Is there a gap in a chain that penalizes one entangled pair state?

Each site of an infinite chain has the states |0⟩, |1⟩, |2⟩, |3⟩, and H = Σhᵢ, where hᵢ acts on 2 consecutive sites as P₁ + P₂, with orthogonal projectors on
P₁: |00⟩ + 3|13⟩ − |21⟩ + |32⟩
P₂: |33⟩
Bound Δ, the infimum of the positive spectrum over all finite defects and domain walls between zero-energy states.

All bounds are rounded outwards (lower ones down, upper ones up). The percentage width comes from the printed bounds, as does the percentage after “at least”, which is rounded down.

Up to period 3, the repeating patterns on which no term acts are 1, 2, 01, 02, 03, 011, 012, 022, 023, 031 and 123.

Upper bounds. H maps a finite defect in such patterns only to other shapes and positions of it, and any positive level among these is at least Δ (z is the Bloch phase per step, tried at ±1). A search of hundreds of defects for low levels gave these examples:
- …111 3 222…, …111 00 222… and …111 21 222… form a closed class, which travels in steps of 1. On it 12H = [[10+3z+3z⁻¹,3+z⁻¹,−3−z⁻¹], [3+z,1,−1], [−3−z,−1,1]]. At z = −1 there are 2 zero modes, and the next level is 1/2.
- …0202 1 3030…, …2020 0 0303…, …2020 13 3030…, …2020 32 3030…, …0202 21 0303… and …0202 32 0303… form a closed class, which travels in steps of 2. On it 12H = [[10,−1+3z⁻¹,−3,−1,−3,3], [−1+3z,2,3,1,−z,z], [−3,3,21,3,0,0], [−1,1,3,1,0,0], [−3,−z⁻¹,0,0,1,−1], [3,z⁻¹,0,0,−1,1]]. At z = −1 there are 3 zero modes, and the next level is (6 − √31)/6 ≤ 0.07204.
- …222 110 0303… reaches more than 1000 shapes. Keeping 3, 10, 40, 200, 1000 of them, always adding the narrowest neighbour (widths up to 4, 4, 5, 7, 12), and minimizing ⟨H²⟩/⟨H⟩, which ignores zero modes, gives Δ ≤ 0.985, 0.342, 0.0480, 0.0237, 0.0237.

On 3 sites, h₁+h₂ splits the strings on which it acts into connected classes:
000 013 021 032 130 210 320: [[2,3,−1,1,3,−1,1], [3,9,−3,3,0,0,0], [−1,−3,1,−1,0,0,0], [1,3,−1,1,0,0,0], [3,0,0,0,9,−3,3], [−1,0,0,0,−3,1,−1], [1,0,0,0,3,−1,1]]/12, eigenvalues 0 (×5), 11/12, 13/12
001 131 211 300 313 321 332: [[1,3,−1,0,0,1,0], [3,9,−3,0,0,3,0], [−1,−3,1,0,0,−1,0], [0,0,0,1,3,−1,1], [0,0,0,3,9,−3,3], [1,3,−1,−1,−3,2,−1], [0,0,0,1,3,−1,13]]/12, characteristic polynomial x⁴(x − 1)(144x² − 288x + 131), eigenvalues 0 (×4), (12 − √13)/12, 1, (12 + √13)/12
002 100 113 121 132 212 322: [[1,0,0,0,3,−1,1], [0,1,3,−1,1,0,0], [0,3,9,−3,3,0,0], [0,−1,−3,1,−1,0,0], [3,1,3,−1,10,−3,3], [−1,0,0,0,−3,1,−1], [1,0,0,0,3,−1,1]]/12, eigenvalues 0 (×5), 3/4, 5/4
003 133 200 213 221 232 323: [[1,3,0,−1,0,0,1], [3,21,0,−3,0,0,3], [0,0,1,3,−1,1,0], [−1,−3,3,10,−3,3,−1], [0,0,−1,−3,1,−1,0], [0,0,1,3,−1,1,0], [1,3,0,−1,0,0,1]]/12, characteristic polynomial x⁴(x − 1)(16x² − 32x + 3), eigenvalues 0 (×4), (4 − √13)/4, 1, (4 + √13)/4
033 (and 3 more with this spectrum): 1
333: 2

Lower bounds. Let εₘ be the least nonzero level of m consecutive terms with open ends. Terms more than 1 apart commute, so their products are ≥ 0, and ‖h‖ ≤ 1. Squaring the block and adding its translates, as Knabe did, then gives Δ ≥ (mεₘ − 1)/(m − 1), which no length below makes positive. More flexibly, a semidefinite program makes Σᵢⱼhᵢhⱼ/(m − |i − j|) − γΣhᵢ/m + Y⊗1 − 1⊗Y ≥ 0 on the block, where Y acts on the excited states of m − 1 terms, within each class of strings that they connect. Over all translates Y cancels and only distant products are missing, so H² ≥ γH and Δ ≥ γ.
m | largest matrix | εₘ ≥ | in the class of | unknowns in Y | γ | seconds
2 | 7 | 0.0986 | 003 | 2 | fails (≈ −0.26) | 0.02
3 | 28 | 0.0501 | 0000 | 23 | fails (≈ −0.043) | 0.06
4 | 58 | 0.0352 | 00003 | 261 | fails (≈ −0.013) | 0.3
5 | 232 | 0.0243 | 000023 | 3044 | 0.000192 | 14

What mattered at m = 5. Each version of that inequality is limited by a worst block state (uncertified), whose products at distance 0, 1, … add up to about the best γ, in units of its energy. With Y = 0 it has 3, 26, 30, 22, 19% of its energy on successive terms, whereas Y forces equal shares.
version | % of its energy in the leading parts of h | products by distance | γ
Y = 0 | P₁: 52, P₂: 48 | 1.000, −1.242, 0.028, 0.009, 0.001 | none
no products beyond distance 1 | P₁: 54, P₂: 46 | 1.000, −1.072 | none
full | P₁: 52, P₂: 48 | 1.0000, −1.0404, 0.0299, 0.0091, 0.0017 | 0.000192

So 0.000192 ≤ Δ ≤ 0.0237, a width of 99% of the upper bound. The level ε₅ exceeds Δ by at least 2.5%.